Raising a lower bound with many small moment matrices: 6 electrons in 6 orbitals of the cation CC(F)=C=[OH+]

The cation C₃H₄FO⁺ (SMILES CC(F)=C=[OH+], with its heavy atoms numbered from the left). Bond lengths in Å: C2–C4 1.30; C4–O 1.22; O–H9 0.99. We keep 6 electrons in 6 localized RHF/6-31G orbitals, and freeze the other 32. Filled in the mean field: 1 = σ(O–H9), 2 = π(C4–O), 3 = π(C2–C4). Empty: 4 = π*(C4–O), 5 = π*(C2–C4), 6 = σ*(O–H9).

Let a_p and b_p remove an up and a down electron from orbital p, and E_pq = a_p†a_q + b_p†b_q. Then H = Σ h_pq E_pq + ½ Σ (pq|rs) (E_pq E_rs − δ_qr E_ps) is defined by these rounded integrals, with h_pq = h_qp and (pq|rs) = (qp|rs) = (rs|pq). Any others are set to zero. That can drop small repulsion integrals. With that and the rounding, this H is only a model of the active space. Energies are in millihartree.
h11 = −3856, h22 = −3374, h33 = −2408, h44 = −2593, h55 = −1929, h66 = −2440, h12 = −5, h13 = 95, h14 = −2, h15 = 112, h16 = −434, h24 = 272, h25 = 2, h26 = −1, h35 = 324, h36 = 44, h45 = 2, h56 = 47
(11|11) = 851, (11|22) = 608, (11|33) = 270, (11|44) = 401, (11|55) = 262, (11|66) = 691, (22|22) = 667, (22|33) = 322, (22|44) = 481, (22|55) = 306, (22|66) = 486, (33|33) = 497, (33|44) = 450, (33|55) = 474, (33|66) = 238, (44|44) = 580, (44|55) = 411, (44|66) = 333, (55|55) = 502, (55|66) = 229, (66|66) = 672
(12|12) = 51, (13|13) = 4, (14|14) = 16, (15|15) = 11, (16|16) = 172, (23|23) = 4, (24|24) = 118, (25|25) = 4, (26|26) = 18, (34|34) = 17, (35|35) = 136, (36|36) = 4, (45|45) = 13, (46|46) = 6, (56|56) = 5
(11|15) = −66, (11|16) = 106, (11|24) = −150, (11|35) = −66, (11|36) = −25, (11|56) = −31, (22|13) = −13, (22|15) = −34, (22|16) = 146, (22|24) = −130, (22|35) = −81, (22|36) = −11, (22|56) = −28, (33|13) = −8, (33|15) = 18, (33|16) = 30, (33|24) = 69, (33|35) = −34, (33|36) = 17, (44|13) = −16, (44|16) = 76, (44|24) = 44, (44|35) = −105, (44|36) = 6, (44|56) = −15, (55|15) = 19, (55|16) = 35, (55|24) = 52, (55|35) = 29, (55|36) = 18, (55|56) = 4, (66|13) = 8, (66|15) = −49, (66|16) = −7, (66|24) = −109, (66|35) = −52, (66|36) = −29, (66|56) = −17
(12|14) = −27, (12|26) = 24, (12|46) = −16, (13|16) = −10, (13|35) = 14, (14|26) = −14, (14|46) = 9, (15|16) = −14, (15|24) = 22, (15|35) = 6, (15|36) = 4, (15|56) = 5, (16|24) = −56, (16|35) = −11, (16|36) = 7, (16|56) = −20, (23|34) = 8, (23|45) = −6, (24|35) = −16, (24|36) = 10, (24|56) = 10, (25|34) = −6, (25|45) = 4, (26|46) = −10, (34|45) = −13, (35|36) = 5, (35|56) = 13

E₀ is the lowest energy of this finite-basis H for 6 electrons with total spin 0. ⟨H⟩ is linear in the moments γ_pq = ⟨E_pq⟩ and Γ(pq|rs) = ⟨E_pq E_rs⟩ − δ_qr γ_ps, the spin-free one- and two-electron reduced density matrices (RDMs). As H is real, we can take the state to be real, with γ_pq = γ_qp and Γ(pq|rs) = Γ(rs|pq) = Γ(qp|sr). Minimizing ⟨H⟩ over all values of the moments that meet a chosen set of necessary conditions is a semidefinite program, and gives a lower bound (the variational 2-RDM method, or bootstrap).

Our operators are the excitations E_pq, the triplet excitations M_pq = √6 b_p†a_q, the singlet pairs S_pq = b_q a_p + b_p a_q, the triplet pairs T_pq = √6 a_q a_p, the hole pairs S† and T†, and c_p = √2 a_p and c†. The square roots only clear fractions. Averaging a state over all directions of its spin leaves γ and Γ unchanged, so we always do so, for trial states too. Then γ and Γ determine the averages of our operators' products, through ⟨a_p†a_q⟩ = γ_pq/2, ⟨a_p†b_r†b_s a_q⟩ = [2Γ(pq|rs) + Γ(ps|rq)]/6 and ⟨a_p†a_r†a_s a_q⟩ = [Γ(pq|rs) − Γ(ps|rq)]/6, and the same with a and b exchanged.

The N-representability conditions that we impose are:
- Sum rules, two for the number of electrons and one for the total spin: Σ γ_pp = 6, Σ_r Γ(pq|rr) = 5γ_pq and Σ_r Γ(pr|rq) = −γ_pq.
- The square O†O has ⟨O†O⟩ ≥ 0 for every real combination O of the operators in a chosen basis, so that their moment matrix ⟨A†B⟩ is positive semidefinite. It has a block for each type of operator, and the constant 1 counts as type E. Complete blocks give the P (S, T), Q (S†, T†) and G (E, M) conditions.

For a cubic operator O, the three-body terms cancel in the anticommutator {O†, O} = O†O + OO†, which we take as its square. So ⟨{O†, O}⟩ ≥ 0 is one more condition on the same moments (Erdahl). Cubic operators in the basis get blocks of their own, with entries ⟨{A†, B}⟩. The blocks Ec and Ma hold the products E_pq c_r (spin 1/2) and M_pq a_r (spin 3/2), and if complete they give the T2 condition. Sc and Ta hold S_pq c_r (spin 1/2) and T_pq a_r (spin 3/2), and give T1. Not all are independent, as S_pq c_r + S_qr c_p + S_rp c_q = 0.

This H is small enough to diagonalize, so we do that first. To make a trial state, we take the main kets of the exact lowest state, and optimize and round their amplitudes. This trial state, which we don't normalize, gives an upper bound. In its kets, pq creates the singlet pair a_p†b_q† + a_q†b_p†, and pp creates a_p†b_p†.
ψ = 1000|11 22 33⟩ − 161|11 22 55⟩ − 105|11 33 44⟩ − 80|22 33 66⟩ + 39|11 24 33⟩ + 26|11 22 35⟩ − 20|11 22 44⟩ + 18|11 44 55⟩ + 18|16 24 33⟩ − 13|11 22 56⟩ − 13|11 23 45⟩ − 13|12 33 46⟩ + 13|22 55 66⟩ + 11|13 22 55⟩ − 10|11 24 55⟩ − 10|15 24 33⟩ − 9|11 33 66⟩ + 9|33 44 66⟩ + 8|13 22 66⟩ − 7|11 24 36⟩ − 6|11 35 44⟩ − 6|16 33 44⟩ − 6|22 33 44⟩ + 5|11 24 35⟩ − 5|15 22 36⟩ − 5|16 22 33⟩ + 4|15 33 44⟩ + 4|16 22 35⟩ + 4|22 33 56⟩ − 3|11 25 33⟩ − 3|16 24 55⟩ − 3|22 33 55⟩ − 2|11 22 66⟩ − 2|11 24 56⟩ + 2|11 26 34⟩ + 2|12 46 55⟩ + 2|15 22 66⟩ − 2|44 55 66⟩ + |13 24 66⟩ + |16 24 35⟩ + |23 45 66⟩
Its energy is U ≈ −12636.135, and its correlation energy, counted from its first ket, is 57. The orbitals hold 1.98, 1.97, 1.94, 0.03, 0.05 and 0.02 electrons, each rounded separately. By the gap we mean U minus the lower bound, and by a gain or loss a rise or fall of the lower bound. We also use E₀ to judge our progress and decide when to stop.

We start with every linear and quadratic operator in the basis. The bound is then −12642.41.

Small matrices are cheaper than large ones, so instead of enlarging that basis we now choose small sets of operators of one type, and require each set's own moment matrix to be positive semidefinite. Sets may overlap. A step can start a new set, extend one, or merge two, and its cost is the number of new entries below the diagonal. At each step we look for moves that would rule out the current minimizer, and shortlist them by cheap estimates that use ψ. We try each candidate by solving again, and keep the one that gains most for its cost. Those that we show or work through are picked afterwards: the best of each sort of move, and a random sample of the others. Choices are made before rounding, and ties or very near ties are broken arbitrarily. Gains, losses and computed bounds follow from the rounded gaps, so a very small gain or loss shows as zero. Moments, matrix entries, weights and other diagnostics are each rounded from unrounded values, so they can disagree in the last digits, or show as zero when small. Numbers are computed in floating point unless they are called proved. Proved bounds are rounded outwards, and the windows between them come from the printed numbers, as do percentages. By the minimizer we mean the optimal moments, taken near their analytic centre if they aren't unique.

Steps 1 to 12, showing only what we keep:
step | gap | choice | cost | gain
1 | 6.27 | start {M25a6, M41a6} | 1 | 0.85
2 | 5.42 | start {M42a4, M53a4} | 1 | 0.38
3 | 5.04 | start {T12a3, T34a5} | 1 | 0.13
4 | 4.91 | start {S33c2, S44c2} | 1 | 0.10
5 | 4.81 | start {S25c1, S26c1} | 1 | 0.08
6 | 4.73 | add S16c4 to {S33c2, S44c2} | 2 | 0.20
7 | 4.53 | start {S14c6, S25c6} | 1 | 0.09
8 | 4.44 | add M61a4 to {M42a4, M53a4} | 2 | 0.12
9 | 4.32 | add S26c5 to {S25c1, S26c1} | 2 | 0.12
10 | 4.20 | start {M11a5, M11a6} | 1 | 0.04
11 | 4.16 | add M21a4 to {M11a5, M11a6} | 2 | 0.07
12 | 4.09 | start {M21a3, M21a6, M41a6} | 3 | 0.16

The dual solution is a certificate: it writes ⟨H⟩ as the bound plus nonnegative terms, such as weighted squares. A term's slack is its value in ψ, so the slacks add up to the gap and show where the bound, or ψ, falls short. In a tight certificate, an operator's square can therefore have a large weight only if the operator nearly annihilates ψ. A certificate's split into squares isn't unique, so squares that we quote in different places can come from different splits.

Step 13. The gap is 3.93. We try 20 candidates, and show 9.
Terms with most slack, taking at most one from each block: the square of E33 + 0.93 E55 + 0.92 E24 − 3.08 + … with weight 219 has 0.8; the square of T35 + 0.07 T15 − 0.05 T36 − 0.04 T16 + … with weight 91 has 0.30.
candidate | a violated O | ⟨{O†, O}⟩ | in ψ | cost | gain
merge {M25a6, M41a6} and {M21a3, M21a6, M41a6} | M41a6 + 0.4 M21a6 + 0.2 M21a3 − 0.02 M25a6 | −0.0010 | 0.0045 | 2 | 0.04
add M43a5 to {M42a4, M53a4, M61a4} | M42a4 + 0.8 M43a5 + 0.3 M53a4 | −0.0043 | 0.0089 | 3 | 0.08
add M61a3 to {M11a5, M11a6, M21a4} | M11a6 − 0.5 M11a5 + 0.2 M21a4 − 0.02 M61a3 | −0.0018 | 0.0027 | 3 | 0.07
add M61a4 to {M21a3, M21a6, M41a6} | M41a6 + 0.4 M21a6 + 0.2 M21a3 + 0.1 M61a4 | −0.0018 | 0.0039 | 3 | 0.06
start {E35c5, E44c3, E55c3, E66c3} | E55c3 − 0.4 E44c3 − 0.3 E35c5 − 0.3 E66c3 | −0.024 | 0.032 | 6 | 0.07
start {S23c5, S34c5} | S34c5 + 0.5 S23c5 | −0.0066 | 0.0026 | 1 | 0.02
start {S34c5, S35c2} | S34c5 − 0.5 S35c2 | −0.0056 | 0.0035 | 1 | 0.02
start {S34c5, S44c2, S55c2} | S34c5 − 0.8 S44c2 + 0.2 S55c2 | −0.014 | 0.0058 | 3 | 0.07
start {T24a5, T24a6} | T24a5 + 0.9 T24a6 | −0.0070 | 0.0020 | 1 | 0.01
We add M43a5 to {M42a4, M53a4, M61a4}.

Step 14. The gap is 3.85. We try 22 candidates, and show 5.
The off-diagonal moments that lower the minimizer's energy most, relative to ψ, are γ36 = −0.034 (−0.002 in ψ; coefficient 88 in ⟨H⟩, counting every term with this moment), Γ(11|24) = 0.146 (0.139 in ψ; coefficient −300 in ⟨H⟩), Γ(15|24) = −0.08 (−0.04 in ψ; coefficient 44 in ⟨H⟩) and Γ(15|22) = 0.019 (−0.003 in ψ; coefficient −68 in ⟨H⟩).
The minimizer has Γ(33|44) = 0.036 (0.056 in ψ) and γ44 = 0.036 (0.030 in ψ). For A = T34a5, B = T12a6 and C = T12a3,
⟨{A†, A}⟩ = 6 − 3γ33 − 3γ44 − 3γ55 + Γ(33|44) + Γ(33|55) − Γ(34|43) − Γ(35|53) + Γ(44|55) − Γ(45|54) = 0.0030
⟨{A†, B}⟩ = 0, ⟨{B†, B}⟩ = 6 − 3γ11 − 3γ22 − 3γ66 + Γ(11|22) + Γ(11|66) − Γ(12|21) − Γ(16|61) + Γ(22|66) − Γ(26|62) = 0.0030
⟨{A†, C}⟩ = Γ(14|25) − Γ(15|24) = 0.131, ⟨{B†, C}⟩ = −3γ36 + Γ(11|36) − Γ(13|61) + Γ(22|36) − Γ(23|62) = −0.090, ⟨{C†, C}⟩ = 6 − 3γ11 − 3γ22 − 3γ33 + Γ(11|22) + Γ(11|33) − Γ(12|21) − Γ(13|31) + Γ(22|33) − Γ(23|32) = 5.75
So O = A − 0.7B − 0.03C has ⟨{O†, O}⟩ = −0.0020, against 0.0053 in ψ.
candidate | a violated O | ⟨{O†, O}⟩ | in ψ | cost | gain
merge {M25a6, M41a6} and {M21a3, M21a6, M41a6} | M41a6 + 0.4 M21a6 + 0.2 M21a3 − 0.02 M25a6 | −0.0010 | 0.0045 | 2 | 0.05
add M41a6 to {M42a4, M43a5, M53a4, M61a4} | M42a4 + 0.9 M41a6 + 0.2 M61a4 + 0.1 M53a4 | −0.0025 | 0.0032 | 4 | 0.04
add T12a6 to {T12a3, T34a5} | T34a5 − 0.7 T12a6 − 0.03 T12a3 | −0.0020 | 0.0053 | 2 | 0.05
start {M11a3, M53a6, M61a6, M63a5} | M11a3 − M61a6 + 0.9 M63a5 + 0.3 M53a6 | −0.015 | 0.018 | 6 | 0.07
start {S14c5, S34c5} | S34c5 − 0.4 S14c5 | −0.0069 | 0.0057 | 1 | 0.01
We add T12a6 to {T12a3, T34a5}.

Step 15. The gap is 3.80. We try 20 candidates, and show 6.
Slack in each block or other part of the certificate, leaving out any that rounds to zero: E 1.76, M 0.32, S 0.25, S† 0.21, T 0.28, T† 0.18, Ma 0.36, Sc 0.22, Ta 0.22.
candidate | a violated O | ⟨{O†, O}⟩ | in ψ | cost | gain
merge {M25a6, M41a6} and {M21a3, M21a6, M41a6} | M41a6 + 0.3 M21a6 + 0.16 M21a3 − 0.02 M25a6 | −0.0010 | 0.0038 | 2 | 0.05
add T25a6 to {T12a3, T12a6, T34a5} | T34a5 − 0.9 T12a6 − 0.3 T25a6 − 0.03 T12a3 | −0.0055 | 0.010 | 3 | 0.09
start {E35c5, E44c3, E55c3, E66c3} | E55c3 − 0.4 E44c3 − 0.3 E35c5 − 0.3 E66c3 | −0.022 | 0.032 | 6 | 0.05
start {M11a3, M35a6, M53a6, M61a6} | M53a6 − 0.8 M61a6 + 0.6 M11a3 − 0.15 M35a6 | −0.024 | 0.041 | 6 | 0.15
start {S11c4, S12c6} | S12c6 − 0.2 S11c4 | −0.0018 | 0.0029 | 1 | 0.01
start {T24a5, T24a6} | T24a5 + 0.8 T24a6 | −0.0050 | 0.0019 | 1 | 0.01
We add T25a6 to {T12a3, T12a6, T34a5}.

Step 16. The gap is 3.71. We try 21 candidates, and show 6.
The minimizer has Γ(55|66) = 0.020 (0.001 in ψ) and Γ(13|56) = −0.011 (−0.002 in ψ; coefficient 0 in ⟨H⟩). For A = M53a6, B = M61a6, C = M11a3 and D = M35a6,
⟨{A†, A}⟩ = 3γ55 − 2Γ(33|55) + Γ(33|66) − Γ(35|53) − Γ(36|63) − 2Γ(55|66) − Γ(56|65) = 0.156
⟨{A†, B}⟩ = −2Γ(13|56) − Γ(16|53) = 0.026, ⟨{B†, B}⟩ = 3γ66 − Γ(11|66) − 2Γ(16|61) − 3Γ(66|66) = 0.009
⟨{A†, C}⟩ = Γ(11|56) + 2Γ(15|61) = −0.006, ⟨{B†, C}⟩ = −Γ(13|66) − 2Γ(16|63) = 0.008, ⟨{C†, C}⟩ = 3γ11 − 3Γ(11|11) − Γ(11|33) − 2Γ(13|31) = 0.010
⟨{A†, D}⟩ = −3Γ(35|35) = 0.951, ⟨{B†, D}⟩ = −2Γ(15|36) − Γ(16|35) = 0.095, ⟨{C†, D}⟩ = 0, ⟨{D†, D}⟩ = 3γ33 − 2Γ(33|55) − 2Γ(33|66) − Γ(35|53) − Γ(36|63) + Γ(55|66) − Γ(56|65) = 5.81
So O = A − 0.8B + 0.6C − 0.15D has ⟨{O†, O}⟩ = −0.023, against 0.041 in ψ.
candidate | a violated O | ⟨{O†, O}⟩ | in ψ | cost | gain
merge {M25a6, M41a6} and {M21a3, M21a6, M41a6} | M41a6 + 0.3 M21a6 + 0.2 M21a3 − 0.02 M25a6 | −0.0010 | 0.0045 | 2 | 0.04
add M61a4 to {M21a3, M21a6, M41a6} | M41a6 + 0.4 M21a6 + 0.2 M21a3 + 0.1 M61a4 | −0.0013 | 0.0039 | 3 | 0.04
add T34a6 to {T12a3, T12a6, T25a6, T34a5} | T34a5 − 0.5 T12a6 − 0.2 T25a6 + 0.2 T34a6 − 0.02 T12a3 | −0.0040 | 0.0052 | 4 | 0.09
start {M11a3, M35a6, M53a6, M61a6} | M53a6 − 0.8 M61a6 + 0.6 M11a3 − 0.15 M35a6 | −0.023 | 0.041 | 6 | 0.12
start {S14c5, S34c5} | S34c5 − 0.4 S14c5 | −0.0049 | 0.0057 | 1 | 0.01
start {S15c2, S22c4, S33c4, S55c4} | S22c4 − 0.9 S33c4 − 0.4 S15c2 − 0.16 S55c4 | −0.030 | 0.071 | 6 | 0.02
We add T34a6 to {T12a3, T12a6, T25a6, T34a5}.

Step 17. The gap is 3.62. We try 20 candidates, and show 8.
candidate | a violated O | ⟨{O†, O}⟩ | in ψ | cost | gain
merge {M25a6, M41a6} and {M21a3, M21a6, M41a6} | M41a6 + 0.3 M21a6 + 0.2 M21a3 − 0.02 M25a6 | −0.0011 | 0.0045 | 2 | 0.05
add M31a5 to {M11a5, M11a6, M21a4} | M11a6 − 0.4 M11a5 + 0.1 M21a4 − 0.1 M31a5 | −0.0025 | 0.0032 | 3 | 0.08
add M21a5 to {M21a3, M21a6, M41a6} | M41a6 + 0.8 M21a6 + 0.3 M21a3 − 0.3 M21a5 | −0.0041 | 0.010 | 3 | 0.07
add T14a6 to {T12a3, T12a6, T25a6, T34a5, T34a6} | T14a6 + 0.3 T25a6 − 0.2 T34a6 | −0.0039 | 0.0054 | 5 | 0.11
start {E35c5, E44c3, E55c3} | E55c3 − 0.5 E44c3 − 0.3 E35c5 | −0.022 | 0.034 | 3 | 0.03
start {E35c5, E44c3, E55c3, E66c3} | E55c3 − 0.4 E44c3 − 0.3 E35c5 − 0.3 E66c3 | −0.031 | 0.032 | 6 | 0.08
start {M11a3, M35a6, M53a6, M61a6} | M53a6 − 0.7 M61a6 + 0.5 M11a3 − 0.15 M35a6 | −0.023 | 0.041 | 6 | 0.12
start {S11c6, S15c6, S55c1, S66c1} | S66c1 − 0.7 S15c6 + 0.6 S11c6 − 0.1 S55c1 | −0.0087 | 0.0047 | 6 | 0.07
We merge {M25a6, M41a6} and {M21a3, M21a6, M41a6}.

Step 18. The gap is 3.57. We try 20 candidates, and show 7.
The minimizer has Γ(22|33) = 3.850 (3.833 in ψ) and Γ(33|33) = 1.932 (1.942 in ψ). For A = E33c5, B = E22c5, C = E11c5 and D = E53c3,
⟨{A†, A}⟩ = 2γ33 + 2Γ(33|33) = 7.741
⟨{A†, B}⟩ = 2Γ(22|33) = 7.701, ⟨{B†, B}⟩ = 2γ22 + 2Γ(22|22) = 7.845
⟨{A†, C}⟩ = 2Γ(11|33) = 7.722, ⟨{B†, C}⟩ = 2Γ(11|22) = 7.806, ⟨{C†, C}⟩ = 2γ11 + 2Γ(11|11) = 7.92
⟨{A†, D}⟩ = −2Γ(35|35) = 0.632, ⟨{B†, D}⟩ = 0, ⟨{C†, D}⟩ = 0, ⟨{D†, D}⟩ = γ55 + Γ(33|33) − Γ(33|55) = 1.99
So O = A − 0.6B − 0.4C − 0.3D has ⟨{O†, O}⟩ = −0.040, against 0.059 in ψ.
candidate | a violated O | ⟨{O†, O}⟩ | in ψ | cost | gain
add M31a5 to {M11a5, M11a6, M21a4} | M11a6 − 0.4 M11a5 + 0.1 M21a4 − 0.1 M31a5 | −0.0027 | 0.0032 | 3 | 0.08
add M41a6 to {M42a4, M43a5, M53a4, M61a4} | M42a4 + 0.7 M41a6 + 0.2 M61a4 + 0.1 M53a4 | −0.0018 | 0.0023 | 4 | 0.05
add S14c5 to {S14c6, S25c6} | S14c6 − 0.3 S25c6 − 0.2 S14c5 | −0.0019 | 0.0044 | 2 | 0.03
start {E11c5, E22c5, E33c5, E53c3} | E33c5 − 0.6 E22c5 − 0.4 E11c5 − 0.3 E53c3 | −0.040 | 0.059 | 6 | 0.06
start {M22a4, M32a5, M52a3} | M32a5 + 0.6 M22a4 − 0.15 M52a3 | −0.022 | 0.071 | 3 | 0.05
start {S22c4, S33c4, S55c2, S55c4} | S33c4 − 0.5 S22c4 + 0.2 S55c2 + 0.2 S55c4 | −0.031 | 0.094 | 6 | 0.04
start {T24a5, T24a6} | T24a5 + 0.5 T24a6 | −0.0052 | 0.0016 | 1 | 0.02
We add M31a5 to {M11a5, M11a6, M21a4}.

Step 19. The gap is 3.49. We try 19 candidates, and show 5.
The minimizer has Γ(13|56) = −0.007 (−0.002 in ψ; coefficient 0 in ⟨H⟩) and Γ(11|55) = 0.095 (0.107 in ψ). For A = M31a5, B = M11a6 and C = M51a3,
⟨{A†, A}⟩ = 3γ33 − 2Γ(11|33) + Γ(11|55) − Γ(13|31) − Γ(15|51) − 2Γ(33|55) − Γ(35|53) = 0.156
⟨{A†, B}⟩ = −2Γ(13|56) − Γ(16|53) = 0.0184, ⟨{B†, B}⟩ = 3γ11 − 3Γ(11|11) − Γ(11|66) − 2Γ(16|61) = 0.006
⟨{A†, C}⟩ = −3Γ(35|35) = 0.951, ⟨{B†, C}⟩ = −2Γ(15|36) − Γ(16|35) = 0.062, ⟨{C†, C}⟩ = 3γ55 + Γ(11|33) − 2Γ(11|55) − Γ(13|31) − Γ(15|51) − 2Γ(33|55) − Γ(35|53) = 5.81
So O = A − 0.8B − 0.16C has ⟨{O†, O}⟩ = −0.0093, against 0.043 in ψ.
candidate | a violated O | ⟨{O†, O}⟩ | in ψ | cost | gain
add M51a3 to {M11a5, M11a6, M21a4, M31a5} | M31a5 − 0.8 M11a6 − 0.16 M51a3 | −0.0093 | 0.043 | 4 | 0.15
add T14a6 to {T12a3, T12a6, T25a6, T34a5, T34a6} | T14a6 + 0.3 T25a6 − 0.2 T34a6 | −0.0039 | 0.0054 | 5 | 0.10
start {M22a4, M32a5, M52a3} | M32a5 + 0.9 M22a4 − 0.15 M52a3 | −0.022 | 0.068 | 3 | 0.05
start {T13a5, T13a6} | T13a6 − 0.5 T13a5 | −0.0065 | 0.0016 | 1 | 0.02
start {T13a5, T24a5} | T24a5 − 0.4 T13a5 | −0.0053 | 0.0016 | 1 | 0.01
We add M51a3 to {M11a5, M11a6, M21a4, M31a5}.

Step 20. The gap is 3.34. We try 18 candidates, and show 6.
The minimizer has Γ(44|66) = 0.012 (0.004 in ψ) and Γ(44|44) = 0.0255 (0.0228 in ψ). For A = M42a4, B = M41a6, C = M61a4 and D = M53a4,
⟨{A†, A}⟩ = 3γ44 − Γ(22|44) − 2Γ(24|42) − 3Γ(44|44) = 0.0073
⟨{A†, B}⟩ = Γ(12|64) − Γ(14|62) = −0.00077, ⟨{B†, B}⟩ = 3γ44 − 2Γ(11|44) + Γ(11|66) − Γ(14|41) − Γ(16|61) − 2Γ(44|66) − Γ(46|64) = 0.0037
⟨{A†, C}⟩ = −2Γ(12|46) − Γ(16|42) = −0.0172, ⟨{B†, C}⟩ = −3Γ(46|46) = −0.0126, ⟨{C†, C}⟩ = 3γ66 + Γ(11|44) − 2Γ(11|66) − Γ(14|41) − Γ(16|61) − 2Γ(44|66) − Γ(46|64) = 0.120
⟨{A†, D}⟩ = −2Γ(23|54) − Γ(24|53) = −0.0296, ⟨{B†, D}⟩ = 0, ⟨{C†, D}⟩ = −2Γ(13|56) − Γ(16|53) = 0.014, ⟨{D†, D}⟩ = 3γ55 + Γ(33|44) − 2Γ(33|55) − Γ(34|43) − Γ(35|53) − 2Γ(44|55) − Γ(45|54) = 0.177
So O = A + 0.7B + 0.2C + 0.15D has ⟨{O†, O}⟩ = −0.0016, against 0.0034 in ψ.
candidate | a violated O | ⟨{O†, O}⟩ | in ψ | cost | gain
add M41a6 to {M42a4, M43a5, M53a4, M61a4} | M42a4 + 0.7 M41a6 + 0.2 M61a4 + 0.15 M53a4 | −0.0016 | 0.0034 | 4 | 0.05
add M43a6 to {M21a3, M21a6, M25a6, M41a6} | M41a6 + 0.3 M21a3 + 0.3 M43a6 | −0.0052 | 0.0057 | 4 | 0.08
add T14a6 to {T12a3, T12a6, T25a6, T34a5, T34a6} | T14a6 + 0.3 T25a6 − 0.2 T34a6 | −0.0045 | 0.0054 | 5 | 0.10
start {T13a5, T13a6} | T13a6 − 0.6 T13a5 | −0.012 | 0.0017 | 1 | 0.06
start {T13a6, T24a6} | T13a6 − 0.4 T24a6 | −0.0071 | 0.0016 | 1 | 0.01
start {T24a5, T35a6} | T24a5 − 0.3 T35a6 | −0.0071 | 0.0020 | 1 | 0.02
We start {T13a5, T13a6}.

Step 21. The gap is 3.28. We try 19 candidates, and show 6.
The minimizer has γ44 = 0.036 (0.030 in ψ) and γ66 = 0.0203 (0.0169 in ψ). For A = T14a6, B = T25a6 and C = T34a6,
⟨{A†, A}⟩ = 6 − 3γ11 − 3γ44 − 3γ66 + Γ(11|44) + Γ(11|66) − Γ(14|41) − Γ(16|61) + Γ(44|66) − Γ(46|64) = 0.0025
⟨{A†, B}⟩ = Γ(12|45) − Γ(15|42) = −0.0140, ⟨{B†, B}⟩ = 6 − 3γ22 − 3γ55 − 3γ66 + Γ(22|55) + Γ(22|66) − Γ(25|52) − Γ(26|62) + Γ(55|66) − Γ(56|65) = 0.062
⟨{A†, C}⟩ = −3γ13 + Γ(13|44) + Γ(13|66) − Γ(14|43) − Γ(16|63) = 0.015, ⟨{B†, C}⟩ = Γ(23|54) − Γ(24|53) = 0.027, ⟨{C†, C}⟩ = 6 − 3γ33 − 3γ44 − 3γ66 + Γ(33|44) + Γ(33|66) − Γ(34|43) − Γ(36|63) + Γ(44|66) − Γ(46|64) = 0.12
So O = A + 0.3B − 0.2C has ⟨{O†, O}⟩ = −0.0048, against 0.0054 in ψ.
candidate | a violated O | ⟨{O†, O}⟩ | in ψ | cost | gain
add T14a6 to {T12a3, T12a6, T25a6, T34a5, T34a6} | T14a6 + 0.3 T25a6 − 0.2 T34a6 | −0.0048 | 0.0054 | 5 | 0.12
start {M11a6, M31a6, M44a6} | M31a6 − 0.4 M11a6 + 0.4 M44a6 | −0.0080 | 0.0050 | 3 | 0.02
start {S11c4, S12c6} | S12c6 − 0.2 S11c4 | −0.0014 | 0.0029 | 1 | 0.01
start {S14c2, S34c2, S45c2} | S34c2 − 0.7 S14c2 − 0.5 S45c2 | −0.014 | 0.0075 | 3 | 0.04
start {T12a4, T23a4} | T23a4 − 0.8 T12a4 | −0.0055 | 0.0030 | 1 | 0.01
start {T12a5, T13a4, T23a5} | T23a5 + 0.3 T13a4 − 0.2 T12a5 | −0.0045 | 0.0054 | 3 | 0.03
We add T14a6 to {T12a3, T12a6, T25a6, T34a5, T34a6}.

Steps 22 to 25, showing only what we keep:
step | gap | choice | cost | gain
22 | 3.16 | add M41a6 to {M42a4, M43a5, M53a4, M61a4} | 4 | 0.08
23 | 3.08 | start {S11c4, S12c6} | 1 | 0.03
24 | 3.05 | add S44c2 to {S11c4, S12c6} | 2 | 0.03
25 | 3.02 | start {M22a4, M32a5, M52a3} | 3 | 0.04

We stop here to keep the program small. We end with 10 sets and 55 entries, for which the bound is −12639.116 and the gap is 2.981:
set | loss if removed
M21a3, M21a6, M25a6, M41a6 | 0.02
M11a5, M11a6, M21a4, M31a5, M51a3 | 0.35
M41a6, M42a4, M43a5, M53a4, M61a4 | 0.71
M22a4, M32a5, M52a3 | 0.04
S16c4, S33c2, S44c2 | 0.16
S14c6, S25c6 | 0.003
S25c1, S26c1, S26c5 | 0.12
S11c4, S12c6, S44c2 | 0.07
T13a5, T13a6 | 0.05
T12a3, T12a6, T14a6, T25a6, T34a5, T34a6 | 0.85
Merging all the sets of each type would take 193 entries and leave a gap of 2.790.

Completing every cubic block would leave a gap of 0.207.

The sum-of-squares certificate for the conditions that we chose, rounded to rational numbers and verified in exact arithmetic, proves E₀ ≥ −12639.117. These are some of its main squares:
weight | operator | slack
496 | E16 − 0.19 E15 + 0.14 E22 − 0.18 + … | 0.21
262 | E33 + 0.95 E55 + 0.78 E44 − 3.27 + … | 0.59
208 | E35 − 0.21 E44 + 0.17 E53 + 0.2 + … | 0.17
65 | T34a5 − 0.5 T12a6 − 0.44 T14a6 − 0.19 T25a6 + … | 0.21
55 | M42a4 + 0.49 M41a6 + 0.34 M43a5 + 0.21 M61a4 + … | 0.14
54 | M11a6 − 0.41 M11a5 − 0.29 M31a5 + 0.15 M21a4 + … | 0.18
To see why E35 and E53 go together, note that E35|11 22 55⟩ = E53|11 22 33⟩. These kets have amplitudes −161 and 1000 in ψ, so they cancel in E35 + 0.16 E53. Its square averages to 0.0048 in ψ, against 0.055 for E35 alone.
Since T34a5 takes an electron from the nearly empty π*(C4–O), and its adjoint puts an electron into the nearly full π(C2–C4), both nearly annihilate ψ, and its square averages to only 0.0025 there.
Since M41a6 takes an electron from the nearly empty σ*(O–H9), and its adjoint puts an electron into the nearly full σ(O–H9), both nearly annihilate ψ, and its square averages to only 0.0033 there.

With the trial state, we have proved −12639.117 ≤ E₀ ≤ −12636.135, a window of 2.982, or 5.2% of ψ's correlation energy. Our earlier diagonalization gave E₀ ≈ −12636.256, so the lower bound is off by 2.861 and the upper by 0.121.